Whole electrons as constraints: HPOH⁺ as the P–O bond stretches, (6e, 6o)

The model geometry is planar Cs, with these bond lengths in Å: P–O 1.57; O–H1 0.98; P–H2 1.44. Angles: H1–O–P 118°, H2–P–O 95°. Dihedral: H1–O–P–H2 180°. From there P–O is set to r = 1.57, 3.1, 3.9 and 5 Å, the pieces moving rigidly. At each point H is the Coulomb Hamiltonian of 6 electrons in the 6 active orbitals of a ¹A′ CASSCF/cc-pVDZ solution, with 9 inner orbitals (8 a′, 1 a″) kept full. This finite model is defined by its integrals in double precision, and its lower bounds say nothing about the continuum.

The active orbitals are rotated to diagonalize their Löwdin population on one side of the bond, A (O and H1), assigned to A if that exceeds ½, and made natural within each side. At 5 Å, A has orbitals 1, 2, 3, 4 and 5 of these (Cs labels), where outer means beyond the valence shells:
1 (a′): O 2p
2 (a′): σ(O–H1); O 2p 66%, H1 1s 29%
3 (a″): O 2pπ
4 (a′): σ*(O–H1); H1 1s 59%, O 2p 22%, non-valence 11%
5 (a′): outer O p
6 (a″): P 3pπ

E(r) is H's lowest singlet eigenvalue, in millihartree (mEh) from −416.554 hartree, and the stretching energy is E(5 Å) − E(1.57 Å). Do the density-matrix lower bounds share out fractions of an electron, and what does it buy to forbid that?

Energy bounds are rounded outwards (lower ones down, upper ones up). The gaps and percentages that follow come from the printed numbers.

⟨H⟩ is linear in the one- and two-electron density matrices (the moments), so its minimum under conditions that every state obeys is a lower bound, here certified in interval arithmetic. The minimizing moments are called the optimum. With annihilators a, occupations n = a†a and their total N, ⟨B†B⟩ ≥ 0 for any linear combination B of monomials aa (D), a†a† (Q) or a†a (G). For aaa (T1) or a†aa (T2), the three-electron terms cancel in ⟨B†B + BB†⟩ ≥ 0. The moments are spin-invariant, and obey the sum rules ⟨X(N − 6)⟩ = ⟨XS_z⟩ = 0 for X = 1 or a†a.

A count K, meaning a sum of occupations with integer coefficients, has integer eigenvalues, so ⟨(K − j)(K − j − 1)⟩ ≥ 0 for every whole j. This cut is linear in the moments. It says that if ⟨K⟩ has the fractional part f, then K's variance is at least f(1 − f), where G only asks for 0.

Full CI gives a numerically exact trial state Ψ, and a stretching energy of 184.696 mEh. Each lower bound below is followed by its gap to the trial energy, as a share of that. N_A counts the active electrons on A, and is listed by its mean and variance (rounded and uncertified).
r | E ≤ | N_A in Ψ | E ≥ by DQG | its N_A | E ≥ by DQG+T1+T2 | its N_A
1.57 Å | 0.400 | 4.552, 0.628 | −3.09 (1.9%) | 4.550, 0.611 | 0.049 (0.19%) | 4.552, 0.626
3.1 Å | 164.648 | 5.000, 0.001 | 159.19 (3.0%) | 4.999, 0.002 | 164.482 (0.090%) | 5.000, 0.001
3.9 Å | 179.326 | 5.000, 0.000 | 174.69 (2.5%) | 5.000, 0.000 | 179.205 (0.066%) | 5.000, 0.000
5 Å | 185.096 | 5.000, 0.000 | 180.51 (2.5%) | 5.000, 0.000 | 184.980 (0.063%) | 5.000, 0.000
At 5 Å neither optimum clearly breaks the cut for N_A, but other counts can still be too sharp. (A's number of orbitals is 5 at 5 Å but 4 at 1.57 Å, which shifts N_A between rows by itself.)

At 5 Å, Ψ has the leading weights |221001⟩ 0.980, |201201⟩ 0.0092, |111111⟩ 0.0055, |021021⟩ 0.0034 (digits are occupations), and the mean occupations 1.99, 1.97, 1.00, 0.03, 0.01, 1.00. The DQG optimum has 1.98, 1.97, 1.01, 0.03, 0.01, 1.00. A search over coefficients 0 and ±1 now adds, at first one at a time, cuts that are violated by over 0.001 (n with no arrow counts both spins). Each line describes the optimum under the cuts above it, only the first few are shown, and a sum marked ≈ was taken before rounding. From DQG, each line's cut is the best of up to six tried.

From DQG, where E ≥ 180.51:
K = n₁↑ + n₃↑ − n₆↓ has the mean 0.9929 and the variance 0.0037, below 0.9929×0.0071 = 0.0070 (in Ψ, 0.9934 and 0.0075). Imposing ⟨K(K − 1)⟩ ≥ 0 gives E ≥ 180.61, with 2.2% of the gap closed.
K = n₃↓ + n₆↓ − n₃↑ has the mean 0.5000 and the variance 0.2463, below 0.5000×0.5000 = 0.2500 (in Ψ, 0.5000 and 0.2523). Imposing ⟨K(K − 1)⟩ ≥ 0 gives E ≥ 180.75, with 5.2% of the gap closed so far.
K = n₁↑ + n₂↓ + n₄↓ + n₆ has the mean 2.9886 and the variance 0.0099, below 0.9886×0.0114 = 0.0113 (in Ψ, 2.9936 and 0.0077). Imposing ⟨(K − 2)(K − 3)⟩ ≥ 0 gives E ≥ 180.80, with 6.3% of the gap closed so far.

At 3.1 Å, the orbitals are 1 [O 2p, a′], 2 [σ(O–H1), a′], 3 [O 2pπ, a″], 4 [σ*(O–H1), a′], 5 [outer O p, a′] and 6 [P 3pπ, a″], with the first 5 on A. Ψ has the leading weights |221001⟩ 0.976, |201201⟩ 0.0087, |111111⟩ 0.0059, |021021⟩ 0.0051, and the mean occupations 1.98, 1.97, 1.00, 0.03, 0.02, 1.00. The DQG optimum has 1.98, 1.97, 1.00, 0.03, 0.02, 1.00.

From DQG, where E ≥ 159.19:
K = n₅↓ + n₆ − n₂↑ − n₄↑ has the mean 0.0112 and the variance 0.0069, below 0.0112×0.9888 = 0.0111 (in Ψ, 0.0088 and 0.0111). Imposing ⟨K(K − 1)⟩ ≥ 0 gives E ≥ 159.32, with 2.4% of the gap closed.

The lower bounds after up to 16 such cuts each (at most 12 a round), with the share of each gap that the cut for N_A alone closes, and that all of them close (– if the search found none violated by over 0.001 at the start, or there was no gap):
r | DQG and cuts | N_A alone | all cuts | DQG+T1+T2 and cuts | N_A alone | all cuts
1.57 Å | −3.09 (1.9%) | – | – | 0.049 (0.19%) | – | –
3.1 Å | 159.32 (2.9%) | – | 2.4% | 164.482 (0.090%) | – | –
3.9 Å | 174.94 (2.4%) | – | 5.4% | 179.205 (0.066%) | – | –
5 Å | 180.81 (2.3%) | – | 6.5% | 184.980 (0.063%) | – | –

At 5 Å, DQG with cuts (2.5 s, the whole search included) is still looser than DQG+T1+T2 without (0.8 s). In this orbital space the stretching energy is at least 180.51 − 0.400 = 180.11 mEh by DQG, and at least 184.980 − 0.400 = 184.58 by DQG+T1+T2.